Three different atoms in a one-dimensional trap

Atoms A, B and C of masses 1, 6 and 4 move on a continuous line, each in a harmonic trap with ħ = ω = 1. Pairs repel by gδ(x − x′), with g(AB) = 1, g(AC) = 0.5 and g(BC) = 2. E is the lowest level of odd parity of the internal motion, without the centre of mass's ½.

Bounds are rounded outwards (lower ones down, upper ones up). Gaps come from the printed numbers.

In mass-scaled coordinates this is a plane oscillator, where a pair of reduced mass μ makes a δ line of strength γ = g√μ: 1√(6/7) = 0.92582 for AB, 0.5√(4/5) = 0.44721 for AC and 2√(12/5) = 3.0984 for BC. Each ordering fills a wedge of angle φ, with cos²φ = (6/7) × (4/5)/1² = 24/35 (34.10°) for BAC, cos²φ = (6/7) × (12/5)/6² = 2/35 (76.17°) for ABC and cos²φ = (4/5) × (12/5)/4² = 3/25 (69.73°) for ACB. Free levels are 2, 2, 4, 4, 4, 4, 6, 6, …, and hard cores on all three pairs give 1 + 180°/76.17° in ABC, so 2 ≤ E ≤ 3.364.

In the free states with (1, 0) and (0, 1) quanta along and across AB, √π V = 0.92582 × [[1, 0], [0, 0]] + 0.44721 × [[24/35, 0.4642], [0.4642, 11/35]] + 3.0984 × [[2/35, −0.2321], [−0.2321, 33/35]] ≈ [[1.410, −0.512], [−0.512, 3.062]], with eigenvalues 1.264 and 3.208, so first order estimates 2 + 1.264/√π = 2.713.

Weinstein weakens each line by letting it act on only n Hermite modes. With G their free resolvent, each negative eigenvalue of 1/γ + G(ε) is a level lifted above ε. Take ε = 2.54 and the mode x exp(−x²/2), which leaves 1.04 for the motion across. On one line G = Γ(−0.27)/2Γ(0.23) = −0.58597. Between lines whose directions differ by θ, √π G = Σⱼ C(2j, j) 4⁻ʲ cos²ʲ⁻¹θ (cos²θ − 2j sin²θ)/(2j + 2 − ε):
AB and AC, θ = 34.10°: √(24/35) × [−1/0.54 + (1/35)/1.46 − (36/245)/3.46 − (216/1225)/5.46 − 0.161/7.46 + …], so the whole series gives G = −0.92017
AB and BC, θ = 76.17°: √(2/35) × [−1/0.54 − (32/35)/1.46 − (39/490)/3.46 − (1/175)/5.46 − 0.000382/7.46 + …], so G = −0.33746
AC and BC, θ = 180° − 69.73°: −√(3/25) × [−1/0.54 − (41/50)/1.46 − (153/1000)/3.46 − 0.0232/5.46 − 0.00327/7.46 + …], so G = 0.48127.
On AB, AC and BC, 1/γ + G = [[1.08012 − 0.58597, −0.92017, −0.33746], [−0.92017, 2.23607 − 0.58597, 0.48127], [−0.33746, 0.48127, 0.32275 − 0.58597]], with eigenvalues −0.406, −0.0051 and 2.29. Of two free levels under 2.54, none can stay, so E ≥ 2.54. At 2.59, [[0.591, −0.847, −0.319], [−0.847, 1.747, 0.455], [−0.319, 0.455, −0.166]] lifts one of two, too few.

Rayleigh–Ritz with polynomials in each wedge's polar coordinates gives upper bounds. Gaps are relative to the shift from 2, about 0.544.
n | trial functions | lower | upper | gap | time
1 | 6 | 2.541 | 2.607 | 12% | 0.12 s
2 | 18 | 2.5440 | 2.5452 | 0.22% | 0.14 s
4 | 60 | 2.544335 | 2.544378 | 0.0079% | 0.17 s
8 | 126 | 2.5443699 | 2.5443762 | 0.0012% | 0.27 s
16 | 270 | 2.5443750 | 2.5443762 | 0.00022% | 0.56 s
32 | 432 | 2.54437594 | 2.54437613 | 3.5×10⁻⁵% | 1.6 s
So 2.54437594 ≤ E ≤ 2.54437613. Eight modes give 2.174 without AB (whose trial ⟨V⟩ is 0.228), 2.322 without AC (whose trial ⟨V⟩ is 0.173) and 2.045 without BC (whose trial ⟨V⟩ is 0.002).

The same methods enclose the other low levels of this symmetry.
level | free | bounds (lower at n = 8) | all cores hard
second | 2 | [2.789626, 2.789639] | 1 + 180°/69.73° ≈ 3.581 in ACB
third | 4 | [4.203210, 4.203212] | 3 + 180°/76.17° ≈ 5.363 in ABC
fourth | 4 | [4.504620, 4.504639] | 3 + 180°/69.73° ≈ 5.581 in ACB
fifth | 4 | [4.715413, 4.715451] | 1 + 360°/76.17° ≈ 5.726 in ABC
sixth | 4 | [4.869215, 4.869217] | 1 + 360°/69.73° ≈ 6.163 in ACB

Scaling all couplings:
g(AB), g(AC), g(BC) | lower at n = 16 | upper
0.1, 0.05, 0.2 | 2.0693644 | 2.0693645
0.5, 0.25, 1 | 2.3108536 | 2.3108539
2, 1, 4 | 2.8508914 | 2.8508947
10, 5, 20 | 3.2678632 | 3.2678717